How low can the lattice energy of rigid-ion Rb₂BeF₄ be, over all crystal structures?

Ions are modelled as classical hard spheres with central point charges: Rb⁺ of radius 1.5 Å, Be²⁺ of radius 0.35 Å and F⁻ of radius 1.35 Å. Two ions that don't overlap have the energy Z_i Z_j/r, with r in Å, so the unit is e²/(4πε₀ Å), about 14.4 eV. The radii only define a model, which needn't reproduce a real compound. Bound E₀, the infimum of the Ewald energy per formula unit over all periodic arrangements with the composition Rb₂BeF₄, at any density and with any cell.

Bounds are rounded outwards (lower ones down, upper ones up), and the separate crystals' energies up. Gaps come from the printed bounds, as does the final percentage saved, which is rounded up.

Onsager spreads each charge over its ion's surface. By Newton's theorem no pair energy changes, and the total with the self-energies Z²/(2R) is a nonnegative field energy. So E₀ ≥ −(2/1.5 + 4/0.35 + 4/1.35)/2 ≈ −(1.3333 + 11.4286 + 2.963)/2 ≥ −7.87. Shells of like sign may overlap, since that only lowers their repulsion. So the cations' shells can grow by δ if the anions' shrink by δ. The best δ solves 2/(1.5 + δ)² + 4/(0.35 + δ)² = 4/(1.35 − δ)², and δ = 0.52 gives E₀ ≥ −(2/2.02 + 4/0.87 + 4/0.83)/2 ≈ −(0.9901 + 4.5977 + 4.8193)/2 ≥ −5.21.

The contact distances are Rb–Rb 3, Rb–Be 1.85, Rb–F 2.85, Be–Be 0.7, Be–F 1.7, F–F 2.7, and the radius ratios are 1.11 and 0.26. Each structure type (or its antitype) below has its free parameters tuned within a range and is shrunk until ions touch. Only the nearest shells are listed.
type | F around Rb | F around Be | touching, to 0.5% | volume (Å³) | E, at most
K₂NiF₄ (c/a = 3.32) | 9 at 2.85–2.86, 4 at 4.77 | 2 at 1.80, 4 at 2.01 | Rb–F, F–F | 108 | −3.787
spinel | 6 at 2.85, 6 at 4.56 | 4 at 2.04, 12 at 4.40 | Rb–F | 154 | −3.402
The first is I4/mmm with a = 4.024 and c/a = 3.322, Rb at (0, 0, 0.349), Be at (0, 0, 0), F at (0, 1/2, 0) and (0, 0, 0.135). Separate crystals, 2 RbF (CsCl type, −0.6184 each) + BeF₂ (ideal cristobalite type, −2.6196), give −3.856, which is lower.
The K₂NiF₄ type lies 1.423 above the better smearing bound. Overlapping shells account (from unrounded values) for 0.1% (Rb–Rb), and field energy for the rest.

More generally, replace each pair energy by a smooth h_ij(r) that is no larger beyond contact. If the matrix of Fourier transforms ĥ_ij(k) is positive semidefinite, the sum of h over all pairs and self-pairs is a sum of squares over k, so E₀ ≥ −[2h_RbRb(0) + h_BeBe(0) + 4h_FF(0)]/2. A semidefinite program takes h_ij as a Gaussian-smoothed pair energy plus a polynomial in r² times a Gaussian, and interval arithmetic verifies it. Its dual is the relaxed optimum, a set of neighbour shells (uncertified, and counted only above 0.02 neighbours) that no crystal need have. Gaps are relative to the best lattice energy found.
method | F touching Rb | F touching Be | h_RbRb(0), h_BeBe(0), h_FF(0) | lower bound | gap | seconds (per Gaussian width)
ionic radii | – | – | 0.667, 11.429, 0.741 | −7.87 | 104% | –
shifted radii | – | – | 0.495, 4.598, 1.205 | −5.21 | 35% | –
degree 3 | 3.17 | 9.56 | 0.4411, 3.4720, 1.1880 | −4.554 | 18% | 1.2
degree 7 | 3.51 | 8.18 | 0.427, 3.306, 1.157 | −4.394 | 14% | 2.2
degree 15 | 3.31 | 8.13 | 0.4217, 3.2990, 1.1525 | −4.377 | 14% | 3.8
degree 23 | 3.31 | 8.13 | 0.422, 3.299, 1.152 | −4.376 | 13% | 9.8
So −4.376 ≤ E₀ ≤ −3.856.

nearest shells | relaxed optimum | K₂NiF₄ type
Rb around Rb | 2.04 at 5.02, 60786 at 10.01 | 4 at 3.89, 5 at 4.02–4.04
Be around Rb | 3.04 at 3.87, 6.43 at 5.92 | 4 at 3.49, 1 at 4.67
F around Rb | 3.31 at 2.85, 5.72 at 4.51 | 9 at 2.85–2.86, 4 at 4.77
Be around Be | 9.78 at 2.76, 3.33 at 3.33 | 4 at 4.02, 4 at 5.69
F around Be | 8.13 at 1.70, 23.8 at 3.28 | 2 at 1.80, 4 at 2.01
F around F | 12.6 at 2.70, 11.1 at 4.18 | 4 at 2.70, 2 at 2.85
Without the hard cores between like charges, the bound falls to −4.658, and the optimum has F–F pairs at 2.17.

So forming Rb₂BeF₄ from the separate crystals above can save at most 14% of their lattice energy.